A donor in a flat parabolic wire and a perpendicular magnetic field

The confinement has ω_x = 1, and B = 0.5 lies along z. In effective atomic units and without spin, H = ½(p + A)² + ½x² − 1/r, with A = (0, ½x). Enclose E, the second level with even parity under (x, y) → (−x, −y), in the 2D continuum.

Bounds, including intermediate ones, are rounded outwards (lower ones down, upper ones up). Gaps and percentages come from the printed numbers.

Expanded, H = H₀ − 1/r with H₀ = ½p² + 0.625x² + ½x p_y. Its normal modes have Ω⁴ − 1.25Ω² = 0, or Ω = 0 and 1.118. So its spectrum in the sector starts at E₀ ≈ 0.5590.

Giving 0.335p² to the attraction puts its level n = 3/2 at −(2/9)/0.67. Then H₀ − 0.335p² has Ω⁴ − 0.4125Ω² = 0, or Ω = 0 and 0.6423, so it's at least 0.3211. Together, E ≥ −0.0106.

To prove E ≥ ε, show that H − ε has at most one negative eigenvalue. For a share t of the kinetic energy, write H − ε = [t(p² + λ²)/2 − 1/r] + W. The bracket is diagonal in the Sturmians, which are Coulomb functions with the common exponent λ and ⟨1/r⟩ = 1. Its entries are tλn − 1, with n = radial nodes + |m| + ½, so only the first few are negative. If W ≥ 0, then W ≥ WP(PWP)⁻¹PW for any projector P (Aronszajn), and with P on a few Sturmians that leaves a finite matrix. For one function φ, with w = ⟨s, Wφ⟩ on each Sturmian s, the determinant changes sign, so that one negative eigenvalue is lifted, if ⟨φ, Wφ⟩ + Σw²/(tλn − 1) < 0. Sturmians left out of a table have w = 0.

Take t = 0.27, λ = 1.8 and ε = 0.04. Then H₀ − 0.135p² has Ω⁴ − 0.9125Ω² = 0, or Ω = 0 and 0.95525, so it's at least 0.47762. That is at least ε + tλ²/2 = 0.4774, so W ≥ 0. For the single Sturmian φ with n, m = 3/2, 0,
  Wφ = [1.971/r − 1.66 + 0.625x² + ½x p_y]φ.
The table has each operator's element between s and φ at λ = 1. By scaling, w is their sum with the weights −1.66/1.8 ≈ −0.922222, 0.625/1.8³ ≈ 0.107167 and 0.5/1.8 ≈ 0.277778, plus 1.971 for s = φ.
s (n, m) | overlap | x² | x p_y | w | tλn − 1 | w²/(tλn − 1)
1/2, 0 | −1/2 | −9/8 | 0 | 0.3405 | −0.757 | −0.1532
3/2, 0 | 3/2 | 39/8 | 0 | 1.110 | −0.271 | −4.546
5/2, 0 | −1 | −63/8 | 0 | 0.07828 | 0.215 | 0.02850
5/2, 2 | 0 | −25√6/16 | −√6/4 | −0.5803 | 0.215 | 1.566
5/2, −2 | 0 | −25√6/16 | √6/4 | −0.2401 | 0.215 | 0.2681
7/2, 0 | 0 | 45/8 | 0 | 0.6028 | 0.701 | 0.5184
7/2, 2 | 0 | 11√30/16 | √30/8 | 0.5937 | 0.701 | 0.5028
7/2, −2 | 0 | 11√30/16 | −√30/8 | 0.2134 | 0.701 | 0.06496
9/2, 0 | 0 | −3/2 | 0 | −0.1608 | 1.187 | 0.02178
9/2, 2 | 0 | −3√10/8 | 0 | −0.1271 | 1.187 | 0.01361
9/2, −2 | 0 | −3√10/8 | 0 | −0.1271 | 1.187 | 0.01361
The last column and ⟨φ, Wφ⟩ = 1.110 add up to −0.59 < 0. That lifts one of the two negative eigenvalues, so E ≥ 0.04.

Now P takes all Sturmians with n ≤ N. The upper bound is Rayleigh–Ritz's in the same shells, with its own λ, and both are checked in interval arithmetic.
N | functions | λ | t | lower | upper | gap/binding | seconds, given λ
3/2 | 2 | 1.4 | 0.31 | 0.16 | 1.4 | 5.0 | 0.02
5/2 | 5 | 1.2 | 0.34 | 0.20 | 0.61 | 1.7 | 0.02
9/2 | 13 | 1.5 | 0.21 | 0.260 | 0.397 | 0.55 | 0.02
13/2 | 25 | 2 | 0.118 | 0.288 | 0.345 | 0.23 | 0.03
19/2 | 50 | 2 | 0.1133 | 0.299 | 0.324 | 0.10 | 0.05
27/2 | 98 | 2 | 0.11 | 0.3062 | 0.3132 | 0.028 | 0.04
39/2 | 200 | 2.5 | 0.073 | 0.31010 | 0.31111 | 0.0041 | 0.1
55/2 | 392 | 3 | 0.0518 | 0.310880 | 0.3109443 | 2.6e-4 | 0.6
73/2 | 685 | 3 | 0.051 | 0.3109357 | 0.3109385 | 1.1e-5 | 1
With E₀ ≈ 0.55901699, the binding energy obeys 0.2480784 ≤ E₀ − E ≤ 0.2480813, and relative gaps use its lower end. The earlier lower bounds fall short of the best upper one by 130% (shared kinetic energy) and 109% (one-function projection).

Keeping only the lowest angular momenta, at N = 39/2 and the same λ, with t searched afresh:
max abs(m) | its weight in ψ at N = 73/2 (uncertified) | lower | upper
0 | 0.4092 | 0.01 | 1.11
2 | 0.4362 | 0.245 | 0.51
4 | 0.1098 | 0.286 | 0.383
6 | 0.0310 | 0.293 | 0.340
8 | 0.0094 | 0.298 | 0.323

The best Ritz function's moments (uncertified) are ⟨1/r⟩ ≈ 0.457, ⟨x²⟩ ≈ 0.464, ⟨y²⟩ ≈ 10.8 and ⟨L_z⟩ ≈ 0.0666.

Other levels, bounded the same way:
sector | level | lower | upper | level − E ≥ | ≤
odd m | 1 | 0.14640 | 0.14641 | −0.16454 | −0.16452
even m | 1 | −1.90592 | −1.90590 | −2.21686 | −2.21683

Varying a factor on the confining frequencies:
factor | E₀ | binding at least | at most
0.3 | 0.2915 | 0.28964 | 0.28965
0.7 | 0.4301 | 0.25602 | 0.25604
1 | 0.5590 | 0.24807 | 0.24809
1.4 | 0.7433 | 0.24378 | 0.24409